The vertical singlet–triplet gap of diphosphorus, by partitioning

Diphosphorus, P₂, has a bond of 1.89 Å along z. Ĥ is the Coulomb Hamiltonian of 10 electrons (20 more are frozen) in 8 orbitals: 4σg² 4σu² 5σg² 2πu⁴ of Hartree–Fock (RHF) in cc-pVTZ, and the 3 virtual combinations closest to the STO-3G space. Its rounded integrals define a finite-basis problem, not the continuum one. Energies are in mEh, with totals counted from E(RHF) = −681.490 Eh. The Fock levels are 4σg −901, 4σu −605, 5σg −406, 2πu −370, 2πg 123 and 5σu 475. Percentages are uncertified weights of vectors in excitations i → a of the RHF determinant (only the largest are listed). The active orbitals are then relaxed to minimize the mean energy of the two states below (CASSCF), and keep their names.

Bound G = E(triplet) − E(singlet) between the lowest states of each spin in these orbitals (labels in D₂h), from growing sets of perturbatively selected configurations. Bounds are rounded outwards. Widths are taken from the printed bounds; other table entries, intermediate steps and diagnostics use unrounded values.

As an exception, the bounds on G come from the printed bounds on the two energies. The Ritz bound U is rounded up.

Each set starts from the heaviest configuration in its spin's lowest state, as found by an untimed diagonalization. The kept configurations give a Ritz bound U, with residual r. Replacing Ĥ's block among the others by anything smaller gives a lower bound, as a small Schur complement. Two choices are a flat floor q, and a scaled diagonal U + κ(D − U), with D each configuration's mean energy. The best q and κ are found from that whole block, and proved by Cholesky factorizations. For small r, the scaled bound is usually about U − e₂/κ, where e₂ = Σr²/(D − U) is the second-order correction.

The singlet (176 ¹Ag states) starts from RHF's occupations. Its largest second-order terms are 91.4 (2πu² → 2πg²), 34.2 (5σg 2πu → 2πg 5σu) and 8.39 (4σg 2πu → 2πg 5σu). With a residual norm of 297.60 and q = 181, the flat bound is 91.64 − √(89.36² + 297.60²) ≈ −219.1.
kept | ms | U | ‖r‖ | q | flat bound | e₂ | κ | scaled bound | state that limits κ
1 | 15 | 2.3 | 298 | 181 | −219.1 | 155 | 0.41 | −194.0 | 89% 2πu² → 2πg²
3 | 14 | −29.1 | 229 | 271 | −163.8 | 68.2 | 0.56 | −139.8 | 29% 2πu² → 2πg²
9 | 14 | −61.6 | 179 | 275 | −142.5 | 29.3 | 0.60 | −108.1 | 35% 5σg² → 2πg²
21 | 14 | −79.1 | 116 | 284 | −119.4 | 9.81 | 0.65 | −95.1 | 18% 2πu² → 2πg²
43 | 17 | −85.3 | 69.2 | 673 | −92.4 | 3.00 | 0.69 | −90.1 | 17% 4σu² 2πu² → 2πg⁴
79 | 22 | −87.66 | 32.3 | 696 | −89.07 | 0.580 | 0.76 | −88.46 | 15% 4σg 4σu 5σg 2πu² → 2πg⁴ 5σu
With 43 kept, the scaled bound is 1.8 under the uncertified −88.256, and the flat one 4.1.

The triplet (192 ³B₁u states) starts from 2πu → 2πg. Left outside is a state that is 94% 2πu → 2πg, too low for a useful κ. With a residual norm of 211.06 and q = 36, the flat bound is 61.07 − √(25.07² + 211.06²) ≈ −151.5.
kept | ms | U | ‖r‖ | q | flat bound | e₂ | κ | scaled bound | state that limits κ
1 | 9 | 86.2 | 211 | 36 | −151.5 | – | – | – | 94% 2πu → 2πg
3 | 16 | 58.1 | 187 | 320 | −49.0 | 41.6 | 0.56 | −16.3 | 54% 5σg → 5σu
13 | 15 | 40.4 | 152 | 332 | −24.8 | 22.1 | 0.59 | 4.8 | 50% 5σg → 5σu
23 | 16 | 34.2 | 129 | 333 | −14.8 | 15.6 | 0.60 | 9.0 | 50% 5σg → 5σu
48 | 18 | 21.7 | 65.2 | 416 | 10.0 | 3.12 | 0.71 | 17.1 | 45% 4σu 5σg → 2πg²
92 | 26 | 19.4 | 35.9 | 671 | 17.1 | 0.763 | 0.74 | 18.2 | 17% 5σg 2πu² → 2πg² 5σu
With 48 kept, the scaled bound is 1.5 under the uncertified 18.551, and the flat one 8.6. Ignoring the signs outside the kept 48, as Gershgorin's discs do, would cut κ from 0.71 to 0.30.

Factorizations show that no other symmetry of either spin in this space falls below its bound. Row by row, with the better lower bound, G lies in [−153.8, 280.2], [12.8, 197.9], [66.4, 148.5], [88.1, 129.3], [102.4, 111.8] and [105.86, 107.86]. The last is [2.880, 2.936] eV, with a width of 1.9% of the uncertified |G| = 106.8 mEh. In this space the singlet is lower, as row 2 is the first to show.

Varying P–P, with new orbitals and about 45% kept:
P–P | singlet | energy | triplet | energy | G
1.60 Å | ¹Ag, 94% RHF's occupations | [23.61, 24.04] | ³B₂g, 94% 5σg → 2πg | [185.03, 185.66] | [160.99, 162.05]
1.89 Å | ¹Ag, 89% RHF's occupations | [−88.46, −87.66] | ³B₁u, 93% 2πu → 2πg | [18.2, 19.4] | [105.86, 107.86]
2.20 Å | ¹Ag, 81% RHF's occupations | [−63.1, −61.5] | ³B₁u, 87% 2πu → 2πg | [−7.2, −5.3] | [54.3, 57.8]
2.60 Å | ¹Ag, 58% RHF's occupations | [1.4, 3.7] | ³B₁u, 73% 2πu → 2πg | [20.0, 22.2] | [16.3, 20.8]
3.00 Å | ¹Ag, 40% 2πu² → 2πg² | [38.7, 40.1] | ³B₁u, 51% 2πu → 2πg | [44.76, 45.71] | [4.66, 7.01]

So G falls at each step from 1.60 Å to 3.00 Å.